Jaynes–Cummings–Hubbard model on the honeycomb lattice at filling 1

Each site of the infinite honeycomb lattice holds any number of photons a, and one two-level atom with lowering operator σ, so that n = a†a + σ†σ counts excitations. A site has 3 neighbours.
H = −Σ_⟨ij⟩ K_ij + Σ u_i, with K_ij = a_i†a_j + h.c. and u = −8σ†σ − 8(a†σ + σ†a).
Bound e, the lowest energy per site at mean density ⟨n⟩ = 1.

Bounds and percentage ranges are rounded outwards (lower ends down, upper ends up). Gaps and other percentages come from the printed numbers.

Anderson's bound writes H as a sum of overlapping cluster Hamiltonians h, each at least its lowest level. A chemical potential handles the density: replacing u by v = u + 7n shifts e by 7. Each h conserves N = Σ n, so small N can be diagonalized (levels at or near the minimum are rounded down, to certified floors). For the tail of large N, h is bounded by a sum of one-site floors, since ±K_ij ≤ n_i + n_j, and a tangent to the lower polariton, −4 − √(16 + 64n), gives u ≥ −10.89 − 2.56n.
A bond has h = −K₁₂ + (1/3)(v₁ + v₂). On |σ, σ⟩, |a, σ⟩, |a, a⟩, |aσ, 0⟩, |a², 0⟩ (symmetrized) it is [−2/3, −(8/3)√2, 0, 0, 0; −(8/3)√2, 2, −(8/3)√2, −1, 0; 0, −(8/3)√2, 14/3, 0, −2; 0, −1, 0, 2, −(8/3)√2; 0, 0, −2, −(8/3)√2, 14/3]. For N = 0…6 the lowest levels are 0, −2.294, −4.1756, −4.086, −3.786, −3.356, −2.837. For whole n the floor is 0.48n − 3.63 ≥ 0.47n − 3.63 on each end, so h ≥ 0.47N − 7.26, which is at least −3.97 from N = 7 on. So e ≥ −7 + 3/2 × (−4.1756) ≥ −13.264.

Trial states bound e from above. The best Gutzwiller product of one-site states that was found has n = 1. On-site energy −12.944 and hopping 0 give e ≤ −12.944. Products of clusters of 2 sites, holding 1/3 of the bonds, give −12.979. Those of 4 sites, holding 1/2 of the bonds, give −12.998. A pair gas starts from n = 1 everywhere, each site in its lowest state, with energy −12.944. Exciting a bond to the normalized first-order correction to its two sites costs Δ = 9.910, with matrix element τ = 0.8378. Let ψ be the square root of a distribution that excites disjoint bonds with weight y² each, y = 0.082. As ψ ≥ 0 and no off-diagonal element of H is positive, other hops can be dropped, and a bond that is excited with probability w adds at most w(Δ − 2τ/y). The monomer–dimer recursion gives w ≥ 0.006506. With 3/2 bonds per site that adds at most −0.102, so e ≤ −13.046.

In the table, a cluster's bonds first have equal weights within a class, each with its share of its ends. Then each u, n and bond gets its own weight. The chemical potential is optimized for every entry. Sectors up to the listed N are certified one by one, on symmetric states, which hold the lowest level by Perron–Frobenius. A star is all the bonds at one site. Gaps from the reweighted bounds to −13.046 are relative to T = 0.199, the size of the retained hopping energy in the pair gas.
clusters | sites | N ≤ | states in the largest sector | e ≥ (equal) | e ≥ (reweighted) | gap | seconds
bonds | 2 | 18 | 37 | −13.264 | −13.264 | 110% | 0.08
pairs of adjacent bonds | 3 | 14 | 407 | −13.173 | −13.155 | 55% | 0.8
stars | 4 | 22 | 5247 | −13.123 | −13.102 | 28% | 3

Once averaged over the lattice's symmetries, a state has the same ⟨n⟩, ⟨u⟩ and ⟨K⟩ throughout each class, and reweighting exploits that. The optimum of the equally weighted stars has these uncertified averages:
part | averages | its best share of the class's u or K
α: 1 site of degree 3 | ⟨n⟩ = 1.00, ⟨u⟩ = −12.65 | 0.75
β: 3 sites of degree 1 | ⟨n⟩ = 1.00, ⟨u⟩ = −12.80 | 0.25
3 bonds α–β | ⟨K⟩ = 0.26 | 1.00
After reweighting, ⟨u⟩ = −12.72 on sites and ⟨K⟩ = 0.25 on bonds. Leaving the weights of n or of u unoptimized gives −13.114 or −13.123. With all weights free, also making equivalent sites agree on every P(n) up to n = 4 gives −13.099. At the reweighted optimum (−13.102) the 4-site cluster has N = 4. Thus −13.099 ≤ e ≤ −13.046, and the Gutzwiller bound is too high by 51% to 78% of T.

With the hopping scaled by s, using reweighted pairs of adjacent bonds:
s | e ≥ | Gutzwiller e ≤
1/4 | −12.956 | −12.944
1/2 | −12.991 (limited by the tail) | −12.944
3/4 | −13.055 | −12.944
5/4 | −13.295 | −12.946
3/2 | −13.480 | −13.048
2 | −13.989 | −13.548
As e is concave in s, the true hopping energy at s = 1 is at least (−13.48 + 13.046)/0.5 = −0.868 and at most (−13.046 + 12.956)/0.75 = −0.12.